Raising a lower bound with T1 and T2 operators, a few at a time: 7 electrons in 5 orbitals of the radical cation of thionyl imide

HNOS⁺, the radical cation of thionyl imide (SMILES N=S=O). It lies in the xy plane. Bond lengths in Å: N–S 1.50; S–O 1.41. We keep 7 electrons in 5 delocalized ROHF/cc-pVDZ orbitals of the doublet, named by their main parts, and freeze the other 24. Filled in the mean field: 1 = sp(S), 2 = πz(S–O) + πz(N–S), 3 = πz(S–O) − πz(N–S). Half filled: 4 = p(N). Empty: 5 = πz*(N–S–O).

Let a_p and b_p remove an up and a down electron from orbital p, and E_pq = a_p†a_q + b_p†b_q. Then H = Σ h_pq E_pq + ½ Σ (pq|rs) (E_pq E_rs − δ_qr E_ps) is defined by these rounded integrals, with h_pq = h_qp and (pq|rs) = (qp|rs) = (rs|pq). Any others are set to zero. That can drop small repulsion integrals, apart from their mean field, which we add to h. With that and the rounding, this H is only a model of the active space. Energies are in millihartree.
h11 = −3256, h22 = −3047, h33 = −2887, h44 = −3011, h55 = −2714, h14 = 90, h23 = 129, h25 = 81, h35 = 103
(11|11) = 600, (11|22) = 367, (11|33) = 305, (11|44) = 328, (11|55) = 404, (22|22) = 418, (22|33) = 406, (22|44) = 357, (22|55) = 412, (33|33) = 452, (33|44) = 421, (33|55) = 395, (44|44) = 636, (44|55) = 354, (55|55) = 425
(12|12) = 30, (13|13) = 4, (14|14) = 44, (15|15) = 56, (23|23) = 156, (24|24) = 10, (25|25) = 96, (34|34) = 18, (35|35) = 110, (45|45) = 12
(11|14) = 61, (11|23) = −9, (11|25) = −92, (11|35) = −6, (22|14) = −3, (22|23) = 25, (22|25) = 5, (22|35) = 19, (33|14) = −32, (33|23) = −7, (33|25) = 70, (33|35) = −4, (44|14) = −81, (44|23) = −137, (44|25) = 43, (44|35) = −116, (55|14) = 9, (55|23) = 25, (55|25) = −6, (55|35) = 20
(12|13) = −2, (12|15) = −39, (12|24) = 3, (12|34) = 5, (12|45) = −10, (13|24) = 4, (13|34) = −4, (13|45) = 2, (14|23) = 41, (14|25) = −29, (14|35) = 29, (15|24) = −8, (15|45) = 10, (23|25) = 15, (23|35) = 121, (24|34) = −12, (24|45) = 6, (25|35) = 16, (34|45) = −12

E₀ is the lowest energy of this finite-basis H for N↑ = 4 up and N↓ = 3 down electrons. Write u_p = a_p†a_p and d_p = b_p†b_p for the occupations. ⟨H⟩ is linear in the moments, the expectation values of normal-ordered products, which make up the reduced density matrices (RDMs). As H is real, we can take the state to be real, so that a product and its adjoint have the same moment. Minimizing ⟨H⟩ over all values of the moments that meet a chosen set of necessary conditions is a semidefinite program, and gives a lower bound (the variational 2-RDM method, or bootstrap).

The N-representability conditions that we impose are:
- Sum rules: ⟨(N↑ − 4)X⟩ = ⟨(N↓ − 3)X⟩ = 0, where X is 1, a_p†a_q or b_p†b_q.
- The square O†O has ⟨O†O⟩ ≥ 0 for every real combination O of the operators in a chosen basis, so that their moment matrix ⟨A†B⟩ is positive semidefinite. It has a block for each way of changing N↑ and N↓: a†a (with b†b and 1), a†b, b†a, aa, ba, bb, a†a†, a†b†, b†b†, a, b, a† and b†. Complete blocks give the P (pair), Q (hole pair) and G (particle–hole) conditions.

For a cubic operator O, the three-body terms cancel in the anticommutator {O†, O} = O†O + OO†, which we take as its square. So ⟨{O†, O}⟩ ≥ 0 is one more condition on the same moments (Erdahl). Cubic operators in the basis get blocks of their own, with entries ⟨{A†, B}⟩. The blocks are a†aa (with b†ba), b†bb (with a†ba), a†bb and b†aa, which if complete give the T2 condition, and aaa, baa, bba and bbb, which give T1. As in the T2′ condition, blocks a†aa and b†bb can also take linear operators L′ and L″, through ⟨(O + L′)†(O + L′) + (O + L″)(O + L″)†⟩ ≥ 0.

This H is small enough to diagonalize, so we do that first. To make a trial state, we take the main kets of the exact lowest state, and optimize and round their amplitudes. This trial state, which we don't normalize, gives an upper bound. In its kets, pq creates the singlet pair a_p†b_q† + a_q†b_p†, pp creates a_p†b_p†, and a lone p creates a_p†.
ψ = 1000|11 22 33 4⟩ − 167|11 22 55 4⟩ − 81|11 33 55 4⟩ − 59|11 22 45 3⟩ + 44|22 35 44 1⟩ − 43|25 33 44 1⟩ + 42|22 33 44 1⟩ − 41|11 25 33 4⟩ − 41|22 33 55 4⟩ + 32|11 23 55 4⟩ − 26|11 22 35 4⟩ − 20|22 44 55 1⟩ − 11|15 33 44 2⟩ + 11|22 33 55 1⟩ + 9|11 33 45 2⟩ + 9|11 34 55 2⟩ + 7|33 44 55 1⟩ + 6|13 44 55 2⟩
Its energy is U ≈ −13884.278, and its correlation energy, counted from its first ket, is 35. The orbitals hold 1.99, 1.98, 1.94, 1.01 and 0.09 electrons, each rounded separately. By the gap we mean U minus the lower bound, and by a gain or loss a rise or fall of the lower bound. We also use E₀ to judge our progress and decide when to stop.

We start with every linear and quadratic operator in the basis. The bound is then −13885.211.

At each step we look for single operators or small groups that would rule out the current minimizer, and shortlist them, mainly by cheap estimates that use ψ. We try each candidate by solving again, and keep the one that raises the bound most per operator. Those that we show or work through are picked afterwards: the winner, and a sample that favours large gains and violations. Choices are made before rounding, and ties or very near ties are broken arbitrarily. Gains, losses and computed bounds follow from the rounded gaps, so a very small gain or loss shows as zero. Moments, matrix entries, weights and other diagnostics are each rounded from unrounded values, so they can disagree in the last digits, or show as zero when small. Numbers are computed in floating point unless they are called proved. Proved bounds are rounded outwards, and the windows between them come from the printed numbers, as do percentages. By the minimizer we mean the optimal moments, taken near their analytic centre if they aren't unique.

The dual solution is a certificate: it writes ⟨H⟩ as the bound plus nonnegative terms, such as weighted squares. A term's slack is its value in ψ, so the slacks add up to the gap and show where the bound, or ψ, falls short. In a tight certificate, an operator's square can therefore have a large weight only if the operator nearly annihilates ψ. A certificate's split into squares isn't unique, so squares that we quote in different places can come from different splits. If a square averages to −v at the minimizer, forcing it up to zero should raise the bound by about kv²/2, where k is its stiffness. A new operator often gains more than that, since it allows other squares too. One extra solve gives the stiffness of every square: 1/k = gᵀ(∇²Φ)⁻¹g, where g is the gradient of that average with respect to the independent moments, and Φ = −μ Σ log det is the interior-point solver's barrier, summed over the blocks and scalar inequalities, at the central path's point with μ = gap/200.

Step 1. The gap is 0.933. We try 13 candidates, and show 3.
Slack in each block or other part of the certificate, leaving out any that rounds to zero: a†a 0.72, a†b 0.05, a†b† 0.05, b†b† 0.11.
Terms with most slack, taking at most one from each block: the square of a3†a5 + 0.97 b1†b4 − 0.81 a2†a5 + 1.33 + … with weight 104 has 0.62.
(a) The minimizer has ⟨u1d4⟩ = 0.023 (0.012 in ψ). For A = a1†b4b1,
⟨{A†, A}⟩ = ⟨u1⟩ − ⟨u1d1⟩ − ⟨u1d4⟩ + ⟨d1d4⟩ = −0.0015
So O = A has ⟨{O†, O}⟩ = −0.0015, against 0.00026 in ψ.
Adding a1†b4b1 would give the enlarged matrix the lowest eigenvalue −0.0015, whose eigenvector's square has stiffness 190000, which suggests a gain of 0.21. It gains 0.139.
(b) The minimizer has ⟨d2d5⟩ = 0.0305 (0.0323 in ψ) and ⟨u3d5⟩ = 0.0162 (0.0152 in ψ). For A = a3†b5b2 and B = a5†b3b2,
⟨{A†, A}⟩ = ⟨u3⟩ − ⟨u3d2⟩ − ⟨u3d5⟩ + ⟨d2d5⟩ = 0.0257
⟨{A†, B}⟩ = −⟨a3†b3†b5a5⟩ = 0.1606, ⟨{B†, B}⟩ = ⟨u5⟩ − ⟨u5d2⟩ − ⟨u5d3⟩ + ⟨d2d3⟩ = 0.943
So O = A − 0.17B has ⟨{O†, O}⟩ = −0.0017, against 0.00036 in ψ.
Adding a3†b5b2 and a5†b3b2 would give eigenvalue −0.0016 and stiffness 35000, so we expect 0.045. They gain 0.067, though neither helps alone.
Gains from other candidates: a3†b5b4, a5†b4b2 and a5†b4b3 → 0.049.
We keep a1†b4b1, which takes two electrons from sp(S) and p(N) and puts one into sp(S).

Step 2. The gap is 0.794. We try 22 candidates, and show 6.
The minimizer has ⟨u5d4⟩ = 0.014 (0.008 in ψ) and ⟨d4b2†b5⟩ = −0.006 (−0.002 in ψ; coefficient 74 in ⟨H⟩, counting every term with this moment). For A = a5†b4b3, B = a5†b5b4, C = a5†b4b2 and D = a3†b5b4,
⟨{A†, A}⟩ = ⟨u5⟩ − ⟨u5d3⟩ − ⟨u5d4⟩ + ⟨d3d4⟩ = 0.0276
⟨{A†, B}⟩ = ⟨u5b3†b5⟩ − ⟨d4b3†b5⟩ = 0.0012, ⟨{B†, B}⟩ = ⟨u5⟩ − ⟨u5d4⟩ − ⟨u5d5⟩ + ⟨d4d5⟩ = 0.007
⟨{A†, C}⟩ = −⟨u5b2†b3⟩ + ⟨d4b2†b3⟩ = 0.0081, ⟨{B†, C}⟩ = ⟨u5b2†b5⟩ − ⟨d4b2†b5⟩ = 0.0092, ⟨{C†, C}⟩ = ⟨u5⟩ − ⟨u5d2⟩ − ⟨u5d4⟩ + ⟨d2d4⟩ = 0.013
⟨{A†, D}⟩ = ⟨a3†b3†b5a5⟩ = −0.160, ⟨{B†, D}⟩ = ⟨a3†a5⟩ − ⟨d4a3†a5⟩ − ⟨d5a3†a5⟩ = −0.022, ⟨{C†, D}⟩ = ⟨a3†b2†b5a5⟩ = −0.020, ⟨{D†, D}⟩ = ⟨u3⟩ − ⟨u3d4⟩ − ⟨u3d5⟩ + ⟨d4d5⟩ = 0.95
So O = A + 0.8B − 0.7C + 0.2D has ⟨{O†, O}⟩ = −0.0087, against 0.00090 in ψ.
Adding a3†b5b4, a5†b4b2, a5†b4b3 and a5†b5b4 would give eigenvalue −0.0046 and stiffness 30000, so we expect 0.32. They gain 0.414.
Other candidates:
add | lowest eigenvector of the enlarged matrix | eigenvalue −v | eigenvector's square in ψ | k | kv²/2 | gain
a1†b3b2 | a1†b4b1 + 0.1 a1†b3b2 | −0.00011 | 0.00020 | 220000 | 0.001 | 0.004
a2†b2b1 | a1†b4b1 + 0.3 a2†b2b1 | −0.00030 | 0.00019 | 290000 | 0.013 | 0.022
a3†b3b2, a3†b5b2, a3†b5b3, a5†b3b2 | 0.9 a3†b5b2 + 0.3 a3†b3b2 + 0.2 a3†b5b3 − 0.2 a5†b3b2 | −0.0017 | 0.00007 | 42000 | 0.061 | 0.103
a3†b5b2, a5†b3b2 | a3†b5b2 − 0.2 a5†b3b2 | −0.0014 | 0.00035 | 36000 | 0.035 | 0.043
a5†b2b1 | a1†b4b1 + 0.016 a5†b2b1 | −0.00023 | 0.00016 | 1100000 | 0.029 | 0.028
We keep a3†b5b4, a5†b4b2, a5†b4b3 and a5†b5b4. To see why a5†b4b3 and a3†b5b4 go together, note that (a5†b4b3)†|11 22 55 4⟩ = (a3†b5b4)†|11 22 33 4⟩. These kets have amplitudes −167 and 1000 in ψ, so they cancel in the adjoint of a5†b4b3 + 0.17 a3†b5b4. Its square averages to 0.0034 in ψ, against 0.030 for a5†b4b3 alone. The new certificate has a3†b5b4 in the square of a5†b4b3 + 0.72 a5†b5b4 − 0.69 a5†b4b2 + 0.17 a3†b5b4 + …, with weight 90.

Step 3. The gap is 0.380. We try 26 candidates, and show 8.
Terms with most slack: the square of b1†b4 + 0.81 a3†a5 − 0.75 a2†a5 + 0.64 + … with weight 126 has 0.21.
The minimizer has ⟨u3d4⟩ = 0.014 (0.010 in ψ) and ⟨u5d4⟩ = 0.0100 (0.0076 in ψ). For A = a3†b4b3, B = a5†b4b3, C = a5†b4b2 and D = a3†b5b4,
⟨{A†, A}⟩ = ⟨u3⟩ − ⟨u3d3⟩ − ⟨u3d4⟩ + ⟨d3d4⟩ = 0.00280
⟨{A†, B}⟩ = ⟨a3†a5⟩ − ⟨d3a3†a5⟩ − ⟨d4a3†a5⟩ = −0.00771, ⟨{B†, B}⟩ = ⟨u5⟩ − ⟨u5d3⟩ − ⟨u5d4⟩ + ⟨d3d4⟩ = 0.0305
⟨{A†, C}⟩ = −⟨a3†b2†b3a5⟩ = 0.0005, ⟨{B†, C}⟩ = −⟨u5b2†b3⟩ + ⟨d4b2†b3⟩ = 0.0076, ⟨{C†, C}⟩ = ⟨u5⟩ − ⟨u5d2⟩ − ⟨u5d4⟩ + ⟨d2d4⟩ = 0.0119
⟨{A†, D}⟩ = ⟨u3b3†b5⟩ − ⟨d4b3†b5⟩ = 0.0332, ⟨{B†, D}⟩ = ⟨a3†b3†b5a5⟩ = −0.1602, ⟨{C†, D}⟩ = ⟨a3†b2†b5a5⟩ = −0.022, ⟨{D†, D}⟩ = ⟨u3⟩ − ⟨u3d4⟩ − ⟨u3d5⟩ + ⟨d4d5⟩ = 0.947
So O = A + 0.9B − 0.4C + 0.1D has ⟨{O†, O}⟩ = −0.0013, against 0.0019 in ψ.
Adding a3†b4b3 would give eigenvalue −0.00092 and stiffness 77000, so we expect 0.033. It gains 0.070.
Other candidates:
add | eigenvector | −v | in ψ | k | kv²/2 | gain
a1†b3b2 | a1†b4b1 − 0.2 a5†b4b3 + 0.2 a1†b3b2 + 0.2 a5†b4b2 + … | −0.00010 | 0.00015 | 74000 | <0.001 | 0.002
a1†b5b3 | 0.9 a1†b4b1 − 0.2 a5†b4b3 + 0.2 a5†b4b2 − 0.09 a1†b5b3 + … | −0.000047 | 0.000093 | 640000 | 0.001 | 0.002
a2†b5b1 | a1†b4b1 + 0.09 a2†b5b1 + 0.05 a5†b4b2 + 0.03 a5†b5b4 + … | −0.00010 | 0.00015 | 3200000 | 0.016 | 0.012
a2†b4b3, a3†b2b1, a3†b4b3 | 0.8 a3†b4b3 + 0.6 a5†b4b3 + 0.2 a2†b4b3 − 0.2 a5†b4b2 + … | −0.0020 | 0.00014 | 47000 | 0.094 | 0.152
a3†b4b2, a3†b4b3 | 0.7 a3†b4b3 + 0.6 a5†b4b3 − 0.3 a5†b4b2 − 0.3 a3†b4b2 + … | −0.0019 | 0.00011 | 51000 | 0.092 | 0.175
a3†b4b2, a3†b4b3, a5†b3b1 | 0.8 a3†b4b3 + 0.5 a5†b4b3 − 0.3 a5†b4b2 − 0.3 a3†b4b2 + … | −0.0021 | 0.00004 | 55000 | 0.12 | 0.197
a5†b5b1 | 0.6 a1†b4b1 + 0.6 a5†b4b3 − 0.4 a5†b5b1 − 0.2 a5†b4b2 + … | −0.00046 | 0.00021 | 170000 | 0.018 | 0.036
We keep a3†b4b2 and a3†b4b3. Since a3†b4b2 puts an electron into the nearly full πz(S–O) − πz(N–S), and its adjoint puts an electron into the nearly full πz(S–O) + πz(N–S), both nearly annihilate ψ, and its square averages to only 0.011 there. The new certificate has a3†b4b2 in the square of a5†b4b3 + 0.59 a3†b4b3 − 0.59 a5†b4b2 − 0.32 a3†b4b2 + …, with weight 126, and its cross terms with a3†b4b2 supply 48 of the coefficient 206 of ⟨a3†a5⟩ in ⟨H⟩.

Step 4. The gap is 0.205. We try 24 candidates, and show 7.
Terms with most slack: the square of b1†b4 − 0.94 a2†a5 + 0.82 a3†a5 − 0.62 b2†b5 + … with weight 109 has 0.12.
The minimizer has ⟨u1d4⟩ = 0.0136 (0.0120 in ψ). For A = a1†b4b1, B = a2†b5b1, C = a5†b4b2 and D = a5†b3b1,
⟨{A†, A}⟩ = ⟨u1⟩ − ⟨u1d1⟩ − ⟨u1d4⟩ + ⟨d1d4⟩ = 0.000079
⟨{A†, B}⟩ = −⟨a1†b5†b4a2⟩ = −0.00093, ⟨{B†, B}⟩ = ⟨u2⟩ − ⟨u2d1⟩ − ⟨u2d5⟩ + ⟨d1d5⟩ = 0.0110
⟨{A†, C}⟩ = −⟨a1†b2†b1a5⟩ = −0.00068, ⟨{B†, C}⟩ = 0, ⟨{C†, C}⟩ = ⟨u5⟩ − ⟨u5d2⟩ − ⟨u5d4⟩ + ⟨d2d4⟩ = 0.0105
⟨{A†, D}⟩ = −⟨a1†b3†b4a5⟩ = 0.0000, ⟨{B†, D}⟩ = −⟨a2†b3†b5a5⟩ = 0.029, ⟨{C†, D}⟩ = ⟨b1†b3†b4b2⟩ = 0.002, ⟨{D†, D}⟩ = ⟨u5⟩ − ⟨u5d1⟩ − ⟨u5d3⟩ + ⟨d1d3⟩ = 0.95
So O = A + 0.1B + 0.07C − 0.003D has ⟨{O†, O}⟩ = −0.000050, against 0.00015 in ψ.
Adding a2†b5b1 and a5†b3b1 would give eigenvalue −0.00037 and stiffness 160000, so we expect 0.011. They gain 0.032, and separately they gain 0.009 and 0.022.
Other candidates:
add | eigenvector | −v | in ψ | k | kv²/2 | gain
a2†b4b3 | 0.6 a1†b4b1 + 0.5 a5†b4b3 − 0.4 a3†b4b2 − 0.1 a2†b4b3 + … | −0.000067 | 0.000081 | 1500000 | 0.003 | 0.008
a3†b3b1 | 0.6 a3†b4b3 + 0.5 a3†b3b1 + 0.5 a5†b4b3 − 0.2 a3†b4b2 + … | −0.00024 | 0.000079 | 190000 | 0.005 | 0.017
a3†b5b1 | 0.7 a1†b4b1 + 0.6 a3†b4b3 − 0.3 a3†b4b2 + 0.1 a3†b5b1 + … | −0.000090 | 0.000089 | 1700000 | 0.007 | 0.012
a5†b2b1 | 0.9 a1†b4b1 − 0.3 a5†b4b3 + 0.2 a5†b4b2 + 0.013 a5†b2b1 + … | −0.00010 | 0.00012 | 3900000 | 0.020 | 0.012
a5†b3b1 | 0.8 a3†b4b3 + 0.4 a1†b4b1 − 0.3 a3†b4b2 + 0.04 a5†b3b1 + … | −0.00022 | 0.00011 | 300000 | 0.007 | 0.022
a5†b5b1 | 0.9 a1†b4b1 − 0.3 a3†b4b3 − 0.2 a5†b5b1 + 0.2 a5†b4b2 + … | −0.00013 | 0.00010 | 1700000 | 0.014 | 0.015
We keep a5†b3b1, which takes two electrons from sp(S) and πz(S–O) − πz(N–S) and puts one into πz*(N–S–O). The new certificate has a5†b3b1 in the square of a1†b4b1 + 0.94 a3†b4b3 + 0.61 a5†b4b3 + 0.04 a5†b3b1 + …, with weight 82, and its cross terms with a5†b3b1 supply 3.9 of the coefficient 18 of ⟨u5b1†b4⟩ in ⟨H⟩.

Step 5. The gap is 0.183. We try 21 candidates, and show 10.
Slack by part: a†a 0.129, a†b 0.014, a†b† 0.011, b†b† 0.004, a†bb 0.025.
The minimizer has ⟨a2†a5⟩ = −0.0368 (−0.0379 in ψ; coefficient 162 in ⟨H⟩) and ⟨u2d4⟩ = 0.0113 (0.0103 in ψ). For A = a2†b4b2, B = a5†b4b2, C = a3†b4b2 and D = a3†b2b1,
⟨{A†, A}⟩ = ⟨u2⟩ − ⟨u2d2⟩ − ⟨u2d4⟩ + ⟨d2d4⟩ = 0.00426
⟨{A†, B}⟩ = ⟨a2†a5⟩ − ⟨d2a2†a5⟩ − ⟨d4a2†a5⟩ = 0.00565, ⟨{B†, B}⟩ = ⟨u5⟩ − ⟨u5d2⟩ − ⟨u5d4⟩ + ⟨d2d4⟩ = 0.0103
⟨{A†, C}⟩ = ⟨a2†a3⟩ − ⟨d2a2†a3⟩ − ⟨d4a2†a3⟩ = −0.00365, ⟨{B†, C}⟩ = ⟨a3†a5⟩ − ⟨d2a3†a5⟩ − ⟨d4a3†a5⟩ = 0.0001, ⟨{C†, C}⟩ = ⟨u3⟩ − ⟨u3d2⟩ − ⟨u3d4⟩ + ⟨d2d4⟩ = 0.0108
⟨{A†, D}⟩ = ⟨a2†b1†b4a3⟩ = 0.0003, ⟨{B†, D}⟩ = ⟨a3†b4†b1a5⟩ = 0.0073, ⟨{C†, D}⟩ = ⟨u3b1†b4⟩ − ⟨d2b1†b4⟩ = 0.0012, ⟨{D†, D}⟩ = ⟨u3⟩ − ⟨u3d1⟩ − ⟨u3d2⟩ + ⟨d1d2⟩ = 0.029
So O = A − 0.6B + 0.3C + 0.1D has ⟨{O†, O}⟩ = −0.00052, against 0.000071 in ψ.
Adding a2†b4b2 and a3†b2b1 would give eigenvalue −0.00047 and stiffness 66000, so we expect 0.007. They gain 0.022, and separately they gain 0.010 and 0.009.
Other candidates:
add | eigenvector | −v | in ψ | k | kv²/2 | gain
a1†b5b2 | 0.8 a3†b4b3 + 0.4 a1†b5b2 + 0.3 a5†b5b4 − 0.3 a3†b4b2 + … | −0.000076 | 0.000035 | 1300000 | 0.004 | 0.006
a2†b2b1 | 0.8 a1†b4b1 − 0.4 a5†b4b3 − 0.3 a3†b4b3 + 0.2 a2†b2b1 + … | −0.000071 | 0.000075 | 2300000 | 0.006 | 0.008
a2†b3b1 | 0.8 a1†b4b1 − 0.5 a5†b4b3 + 0.2 a5†b4b2 − 0.1 a2†b3b1 + … | −0.000045 | 0.000083 | 3700000 | 0.004 | 0.006
a3†b5b1 | 0.7 a3†b4b3 − 0.5 a3†b5b1 + 0.5 a5†b5b4 − 0.2 a1†b4b1 + … | −0.00029 | 0.000014 | 320000 | 0.013 | 0.023
a2†b3b1, a3†b2b1, a3†b5b1 | 0.7 a3†b4b3 − 0.4 a2†b3b1 − 0.3 a3†b2b1 − 0.3 a3†b5b1 + … | −0.00055 | 0.000027 | 150000 | 0.023 | 0.069
a2†b5b1 | 0.7 a3†b4b3 − 0.6 a1†b4b1 + 0.3 a5†b5b4 − 0.2 a2†b5b1 + … | −0.00013 | 0.000053 | 880000 | 0.007 | 0.010
a2†b4b2 | 0.7 a2†b4b2 − 0.4 a5†b4b2 + 0.3 a5†b4b3 + 0.2 a3†b4b2 + … | −0.00028 | 0.000053 | 100000 | 0.004 | 0.010
a4†b4b1 | 0.9 a1†b4b1 + 0.3 a4†b4b1 − 0.1 a5†b4b3 + 0.1 a5†b4b2 + … | −0.00017 | 0.000066 | 1400000 | 0.020 | 0.023
a5†b2b1 | 0.7 a3†b4b3 − 0.6 a1†b4b1 + 0.4 a5†b5b4 − 0.023 a5†b2b1 + … | −0.00015 | 0.000054 | 970000 | 0.011 | 0.016
We keep a3†b5b1, which takes two electrons from sp(S) and πz*(N–S–O) and puts one into πz(S–O) − πz(N–S). Note that a3†b5b1|11 22 55 4⟩ = −a5†b3b1|11 22 33 4⟩. These kets have amplitudes −167 and 1000 in ψ, so they cancel in a3†b5b1 − 0.17 a5†b3b1. Its square averages to 0.0037 in ψ, against 0.030 for a3†b5b1 alone. The new certificate has a3†b5b1 in the square of a3†b4b3 + 0.78 a5†b5b4 − 0.61 a3†b5b1 + 0.17 a5†b3b1 − 0.12 a3†b4b2 + …, with weight 71, and its cross terms with a3†b5b1 supply 10 of the coefficient 38 of ⟨b1†b5†b4b2⟩ in ⟨H⟩.

Step 6. The gap is 0.160. We try 23 candidates, and show 6.
add | eigenvector | −v | in ψ | k | kv²/2 | gain
a2†b2b1 | 0.8 a1†b4b1 − 0.4 a5†b4b3 + 0.2 a5†b4b2 + 0.2 a2†b2b1 + … | −0.000055 | 0.000081 | 2100000 | 0.003 | 0.007
a2†b3b1, a2†b4b2, a3†b2b1 | 0.6 a3†b4b3 − 0.4 a2†b3b1 − 0.4 a2†b4b2 − 0.4 a3†b2b1 + … | −0.00083 | 0.000036 | 100000 | 0.034 | 0.062
a2†b3b1, a3†b2b1 | 0.6 a3†b4b3 − 0.5 a2†b3b1 − 0.4 a3†b2b1 − 0.2 a3†b5b1 + … | −0.00069 | 0.000034 | 150000 | 0.036 | 0.046
a2†b4b2 | 0.7 a2†b4b2 − 0.4 a5†b4b2 + 0.4 a5†b4b3 − 0.2 a5†b5b4 + … | −0.00031 | 0.000036 | 150000 | 0.007 | 0.015
a2†b5b4, a3†b2b1 | 0.5 a3†b5b1 − 0.5 a3†b4b3 − 0.5 a5†b4b2 + 0.3 a3†b2b1 + … | −0.00066 | 0.000047 | 98000 | 0.021 | 0.040
a4†b4b1 | 0.9 a1†b4b1 + 0.3 a4†b4b1 + 0.2 a3†b4b3 + 0.1 a5†b4b2 + … | −0.00016 | 0.000052 | 1700000 | 0.022 | 0.026
We keep a4†b4b1, which takes two electrons from sp(S) and p(N) and puts one into p(N). The new certificate has a4†b4b1 in the square of a1†b4b1 + 0.26 a4†b4b1 + 0.23 a3†b4b3 + 0.13 a5†b4b2 + …, with weight 199, and its cross terms with a4†b4b1 supply 104 of the coefficient 180 of ⟨a1†a4⟩ in ⟨H⟩.

Step 7. The gap is 0.134. We try 21 candidates, and show 6.
Terms with most slack: the square of b1†b4 − 0.87 a2†a5 − 0.75 b2†b5 + 0.52 a3†a5 + … with weight 114 has 0.076.
add | eigenvector | −v | in ψ | k | kv²/2 | gain
a2†b3b1, a2†b4b2, a3†b2b1 | 0.6 a3†b4b3 − 0.4 a2†b3b1 − 0.4 a3†b2b1 − 0.4 a2†b4b2 + … | −0.00084 | 0.000038 | 110000 | 0.039 | 0.064
a2†b3b1, a3†b2b1 | 0.6 a3†b4b3 − 0.5 a2†b3b1 − 0.4 a3†b2b1 + 0.2 a5†b4b3 + … | −0.00072 | 0.000034 | 160000 | 0.041 | 0.054
a2†b5b1 | 0.7 a1†b4b1 − 0.5 a3†b5b1 − 0.3 a5†b4b3 + 0.2 a2†b5b1 + … | −0.000092 | 0.0000038 | 1600000 | 0.007 | 0.011
a2†b4b2, a3†b2b1 | 0.6 a2†b4b2 − 0.5 a3†b4b3 − 0.4 a5†b4b2 + 0.3 a3†b4b2 + … | −0.00053 | 0.000069 | 110000 | 0.015 | 0.044
a2†b5b4, a3†b2b1 | 0.5 a3†b5b1 − 0.5 a3†b4b3 − 0.5 a5†b4b2 − 0.3 a5†b4b3 + … | −0.00069 | 0.000050 | 110000 | 0.026 | 0.050
a3†b2b1 | 0.7 a3†b4b3 − 0.5 a1†b4b1 + 0.4 a5†b4b3 − 0.1 a3†b2b1 + … | −0.00025 | 0.000079 | 550000 | 0.017 | 0.029
We keep a3†b2b1, which takes two electrons from sp(S) and πz(S–O) + πz(N–S) and puts one into πz(S–O) − πz(N–S). The new certificate has a3†b2b1 in the square of a1†b4b1 − 0.72 a3†b4b3 − 0.41 a5†b4b3 + 0.12 a3†b2b1 + 0.11 a3†b4b2 + …, with weight 133, and its cross terms with a3†b2b1 supply −3.4 of the coefficient −12 of ⟨d2b1†b4⟩ in ⟨H⟩.

Step 8. The gap is 0.105. We try 16 candidates, and show 8.
Slack by part: a†a 0.070, a†b 0.008, a†b† 0.012, b†b† 0.004, a†bb 0.011.
add | eigenvector | −v | in ψ | k | kv²/2 | gain
a1†b5b2 | 0.6 a3†b5b1 + 0.5 a1†b5b2 + 0.4 a1†b4b1 − 0.4 a3†b4b3 + … | −0.000055 | 0.000014 | 740000 | 0.001 | 0.002
a1†b5b3 | 0.5 a4†b4b1 − 0.5 a5†b4b3 − 0.4 a3†b5b1 + 0.4 a1†b5b3 + … | −0.000090 | 0.0000058 | 750000 | 0.003 | 0.005
a2†b2b1 | 0.6 a3†b5b1 − 0.5 a2†b2b1 − 0.4 a3†b4b3 + 0.3 a3†b2b1 + … | −0.00030 | 0.000021 | 420000 | 0.019 | 0.026
a2†b3b1 | 0.6 a2†b3b1 − 0.6 a3†b4b3 + 0.4 a3†b2b1 − 0.2 a5†b4b2 + … | −0.00050 | 0.000010 | 190000 | 0.024 | 0.025
a2†b4b2 | 0.7 a2†b4b2 − 0.4 a5†b4b2 − 0.4 a3†b4b3 + 0.3 a3†b4b2 + … | −0.00038 | 0.000029 | 110000 | 0.008 | 0.015
a3†b3b1 | 0.8 a3†b3b1 − 0.4 a3†b4b3 + 0.2 a1†b4b1 + 0.2 a3†b2b1 + … | −0.00047 | 0.000012 | 110000 | 0.012 | 0.023
a4†b5b3 | 0.6 a4†b5b3 + 0.5 a5†b5b4 − 0.4 a5†b4b3 − 0.4 a3†b5b1 + … | −0.000019 | 0.000014 | 360000 | <0.001 | 0.000
a5†b5b1 | 0.7 a3†b5b1 + 0.4 a5†b5b1 − 0.3 a3†b4b3 − 0.3 a5†b5b4 + … | −0.00023 | 0.000022 | 500000 | 0.013 | 0.028
We keep a5†b5b1, which takes two electrons from sp(S) and πz*(N–S–O) and puts one into πz*(N–S–O). The new certificate has a5†b5b1 in the square of a3†b5b1 + 0.64 a5†b5b1 − 0.6 a1†b4b1 − 0.44 a3†b4b2 + …, with weight 105, and its cross terms with a5†b5b1 supply 134 of the coefficient 206 of ⟨a3†a5⟩ in ⟨H⟩.

Step 9. The gap is 0.077. We try 18 candidates, and show 10.
Terms with most slack: the square of b2†b5 − 0.91 b1†b4 + 0.84 a2†a5 − 0.48 a3†a5 + … with weight 97 has 0.050.
add | eigenvector | −v | in ψ | k | kv²/2 | gain
a1†b5b2 | 0.5 a1†b5b2 + 0.5 a3†b4b3 − 0.4 a5†b5b1 + 0.4 a1†b4b1 + … | −0.000043 | 0.0000088 | 930000 | 0.001 | 0.004
a1†b5b3 | 0.5 a5†b4b3 − 0.5 a4†b4b1 − 0.4 a1†b5b3 + 0.4 a3†b4b3 + … | −0.000057 | 0.0000048 | 550000 | 0.001 | 0.002
a2†b2b1 | 0.6 a2†b2b1 − 0.4 a3†b5b1 + 0.4 a3†b4b3 + 0.3 a5†b4b3 + … | −0.00017 | 0.000013 | 520000 | 0.008 | 0.014
a2†b2b1, a2†b4b3 | 0.5 a2†b2b1 − 0.5 a3†b5b1 + 0.3 a5†b5b1 − 0.3 a2†b4b3 + … | −0.00028 | 0.000011 | 330000 | 0.013 | 0.028
a2†b2b1, a2†b4b3, a3†b3b1 | 0.6 a3†b3b1 − 0.4 a2†b2b1 + 0.4 a3†b5b1 + 0.3 a3†b4b2 + … | −0.00042 | 0.000016 | 170000 | 0.015 | 0.041
a2†b2b1, a2†b4b3, a5†b2b1 | 0.7 a2†b2b1 − 0.4 a3†b4b2 − 0.3 a3†b5b1 + 0.3 a5†b5b4 + … | −0.00038 | 0.000008 | 240000 | 0.017 | 0.044
a2†b3b1 | 0.6 a2†b3b1 − 0.5 a3†b4b3 + 0.4 a3†b2b1 − 0.2 a5†b4b3 + … | −0.00032 | 0.000004 | 170000 | 0.009 | 0.012
a2†b4b3 | 0.5 a3†b4b3 + 0.5 a5†b4b2 + 0.4 a3†b4b2 + 0.4 a2†b4b3 + … | −0.00016 | 0.000001 | 160000 | 0.002 | 0.004
a2†b5b4 | 0.6 a5†b5b4 + 0.4 a5†b5b1 + 0.4 a5†b4b2 + 0.08 a2†b5b4 + … | −0.00031 | 0.000004 | 110000 | 0.005 | 0.007
a4†b5b2 | 0.6 a3†b4b3 + 0.5 a4†b5b2 + 0.4 a1†b4b1 − 0.3 a3†b5b1 + … | −0.000015 | 0.000011 | 3300000 | <0.001 | 0.002
We keep a2†b2b1, a2†b4b3 and a5†b2b1. Note that a5†b5b1|11 25 33 4⟩ = a5†b2b1|11 22 33 4⟩ and a5†b5b1|11 33 45 2⟩ = −a5†b2b1|11 22 33 4⟩. In ψ, |11 25 33 4⟩, |11 33 45 2⟩ and |11 22 33 4⟩ have amplitudes −41, 9 and 1000, so they cancel in a5†b5b1 + 0.05 a5†b2b1. Its square averages to 0.0046 in ψ, against 0.0070 for a5†b5b1 alone.

With 15 operators added, the bound is −13884.311 and the gap is 0.033. We stop here, because little is left to gain in this way.

To judge what completing one block would gain, we can add up kv²/2 over the negative eigenvectors that it would have at the last minimizer:
block | lowest eigenvalue | Σ kv²/2 | gain
a†aa | −0.00024 | 0.047 | 0.018
b†bb | −0.00039 | 0.075 | 0.018
a†bb | −0.00023 | 0.031 | 0.018
b†aa | 0 | 0 | 0.000
aaa | 0.0052 | 0 | 0.000
baa | 0.0001 | 0 | 0.000
bba | −0.00015 | 0.005 | 0.009
bbb | 0 | 0 | 0.000
Completing every cubic block would leave a gap of 0.015.

To see which of the first 8 choices still matter, we take each out of the final basis in turn:
operators | gain when added | loss if removed now
a1†b4b1 | 0.139 | 0.051
a3†b5b4, a5†b4b2, a5†b4b3, a5†b5b4 | 0.414 | 0.632
a3†b4b2, a3†b4b3 | 0.175 | 0.142
a5†b3b1 | 0.022 | 0.064
a3†b5b1 | 0.023 | 0.039
a4†b4b1 | 0.026 | 0.027
a3†b2b1 | 0.029 | 0.026
a5†b5b1 | 0.028 | 0.010

Call an orbital full if it holds over 1.5 electrons in ψ, empty if under 0.5, and otherwise half-full. This is what the bound loses when a whole class of operators is taken out of the basis, leaving aside the constant and any linear operators:
takes electrons from | puts them into | operators | loss
full, half-full | full | 4 | 0.327
full, full | full | 2 | 0.058
empty, full | full | 1 | 0.039
empty, half-full | full | 1 | 0.077
full, half-full | half-full | 1 | 0.027
full, full | empty | 2 | 0.085
empty, full | empty | 1 | 0.010
full, half-full | empty | 2 | 0.617
empty, half-full | empty | 1 | 0.231

The sum-of-squares certificate for the conditions that we chose, rounded to rational numbers and verified in exact arithmetic, proves E₀ ≥ −13884.311. These are some of its main squares:
weight | operator | slack
479 | a2†b2† + 0.39 a3†b3† + 0.28 a3†b2† + 0.25 a2†b3† + … | 0.0004
250 | a1†b4b1 + 0.26 a4†b4b1 − 0.16 a5†b4b3 − 0.13 a5†b5b1 + … | 0.001
157 | a5†b4b3 + 0.68 a2†b2b1 + 0.62 a3†b4b3 + 0.42 a5†b5b4 + … | 0.001
88 | a5†b5b1 − 0.59 a5†b4b2 + 0.44 a3†b5b1 + 0.21 a3†b2b1 + … | 0.0003
65 | a5†b5b4 − 0.89 a3†b5b1 + 0.67 a3†b4b3 − 0.63 a3†b4b2 + … | 0.0003
33 | a3†b4b2 + 0.57 a2†b2b1 − 0.48 a3†b5b1 − 0.46 a3†b4b3 + … | 0.0001
Since a2†b2† puts an electron into the nearly full πz(S–O) + πz(N–S), it nearly annihilates ψ, and its square averages to only 0.0063 there.

With the trial state, we have proved −13884.311 ≤ E₀ ≤ −13884.277, a window of 0.034, or 0.10% of ψ's correlation energy. Our earlier diagonalization gave E₀ ≈ −13884.293, so the lower bound is off by 0.018 and the upper by 0.016.